A one-dimensional mixture of two Bose gases and one Fermi gas with contact repulsion

Spinless particles fill an infinite line, with ħ = 1, total density 1 and pair potentials λc δ(x − x′). We bound the ground-state energy per particle, E, at λ = 0.05, 0.1, 0.5 and 5.

Species | Density | Mass | c with A | c with B | c with C
A (boson) | 0.3 | 1 | 2 | 2 | 0
B (boson) | 0.4 | 2 | 2 | 8 | 3
C (fermion) | 0.3 | 2 | 0 | 3 | –

Bounds on E and e(γ) are rounded outwards (lower ones down, upper ones up). Gaps come from the printed numbers.

A Lieb–Liniger gas of density n, inverse mass μ and coupling g has the energy density μn³e(γ)/2, with γ = g/(μn). Here e rises from γ at weak coupling to π²/3, and is enclosed from its integral equation, at the unrounded γ. The lowest state of any symmetry is bosonic, so this is a lower bound for any set of species that share μ and g. Split H into such pieces, where the μ's of those that hold a species add to at most its 1/mass, and the g's of those that hold a pair to at most its λc. The pieces' energies add to a lower bound. Like fermions never meet, so their coupling counts as ∞.

λ | Piece | n | μ | g | γ | e(γ) ≥ | Energy
0.05 | AB | 0.7 | 0.23 | 0.1 | 0.621 | 0.4380 | 0.01728
0.05 | BC | 0.7 | 0.11 | 0.15 | 1.95 | 1.032 | 0.01947
0.05 | B | 0.4 | 0.16 | 0.15 | 2.34 | 1.163 | 0.00595
0.05 | C | 0.3 | 0.39 | ∞ | ∞ | 3.289 | 0.01732
So E ≥ 0.0600.
0.1 | AB | 0.7 | 0.21 | 0.2 | 1.36 | 0.8040 | 0.02896
0.1 | BC | 0.7 | 0.17 | 0.3 | 2.52 | 1.218 | 0.03551
0.1 | B | 0.4 | 0.12 | 0.3 | 6.25 | 1.951 | 0.00749
0.1 | C | 0.3 | 0.33 | ∞ | ∞ | 3.289 | 0.01465
So E ≥ 0.0866.
0.5 | AB | 0.7 | 0.23 | 0.96 | 5.96 | 1.913 | 0.0755
0.5 | BC | 0.7 | 0.27 | 1.5 | 7.94 | 2.140 | 0.0991
0.5 | A | 0.3 | 0.77 | 0.04 | 0.173 | 0.1445 | 0.0015
0.5 | C | 0.3 | 0.23 | ∞ | ∞ | 3.289 | 0.0102
So E ≥ 0.186. Unused coupling: AB 0.04, BB 1.54.
5 | AB | 0.7 | 0.15 | 5 | 47.6 | 3.030 | 0.0779
5 | BC | 0.7 | 0.348 | 15 | 61.6 | 3.086 | 0.1842
5 | A | 0.3 | 0.85 | 5 | 19.6 | 2.714 | 0.0311
5 | B | 0.4 | 0.002 | 20 | 25000 | 3.288 | 0.0002
5 | C | 0.3 | 0.152 | ∞ | ∞ | 3.289 | 0.0067
So E ≥ 0.300. Unused coupling: AB 5.

From above, a group of species shares one Lieb–Liniger wavefunction, with μ averaged over its particles and g over its pairs. Groups that overlap are independent, and add the mean field λc n n′ for each two of their species. Separate domains divide the line; n is then the density inside one, and its energy is weighted by its share.

λ | Group | Domain (share) | n | μ | g | γ | e(γ) ≤ | Energy
0.05 | A | 1 (1) | 0.3 | 1 | 0.1 | 0.333 | 0.2589 | 0.00350
0.05 | B | 1 (1) | 0.4 | 0.5 | 0.4 | 2.00 | 1.051 | 0.01682
0.05 | C | 1 (1) | 0.3 | 0.5 | ∞ | ∞ | 3.290 | 0.02221
Mean field adds 0.03000, so E ≤ 0.0726.
0.1 | A | 1 (1) | 0.3 | 1 | 0.2 | 0.667 | 0.4641 | 0.00627
0.1 | B | 1 (1) | 0.4 | 0.5 | 0.8 | 4.00 | 1.585 | 0.02536
0.1 | C | 1 (1) | 0.3 | 0.5 | ∞ | ∞ | 3.290 | 0.02221
Mean field adds 0.06000, so E ≤ 0.1139.
0.5 | A | 1 (0.5) | 0.6 | 1 | 1 | 1.67 | 0.9284 | 0.0501
0.5 | C | 1 (0.5) | 0.6 | 0.5 | ∞ | ∞ | 3.290 | 0.0888
0.5 | B | 2 (0.5) | 0.8 | 0.5 | 4 | 10.0 | 2.311 | 0.1479
So E ≤ 0.287.
5 | A | 1 (0.51) | 10/17 | 1 | 10 | 17.0 | 2.642 | 0.1371
5 | C | 1 (0.51) | 10/17 | 0.5 | ∞ | ∞ | 3.290 | 0.0854
5 | B | 2 (0.49) | 40/49 | 0.5 | 40 | 98.0 | 3.160 | 0.2106
So E ≤ 0.434.

Method | λ = 0.05 | λ = 0.1 | λ = 0.5 | λ = 5
E ≥, pieces of one species (0.03 s per λ) | 0.0425 | 0.0538 | 0.085 | 0.113
E ≥, pieces of up to two species (0.04 s) | 0.0600 | 0.0866 | 0.186 | 0.300
E ≥, pieces of up to three species (0.04 s) | 0.0600 | 0.0866 | 0.186 | 0.300
E ≤, all independent | 0.0726 | 0.1139 | 0.386 | 3.114
E ≤, one group | 1.0693 | 1.0693 | 1.070 | 1.070
E ≤, all apart | 0.1753 | 0.2483 | 0.508 | 0.904
E ≤, best grouping | 0.0726 | 0.1139 | 0.287 | 0.434
best gap/upper bound | 17% | 24% | 35% | 31%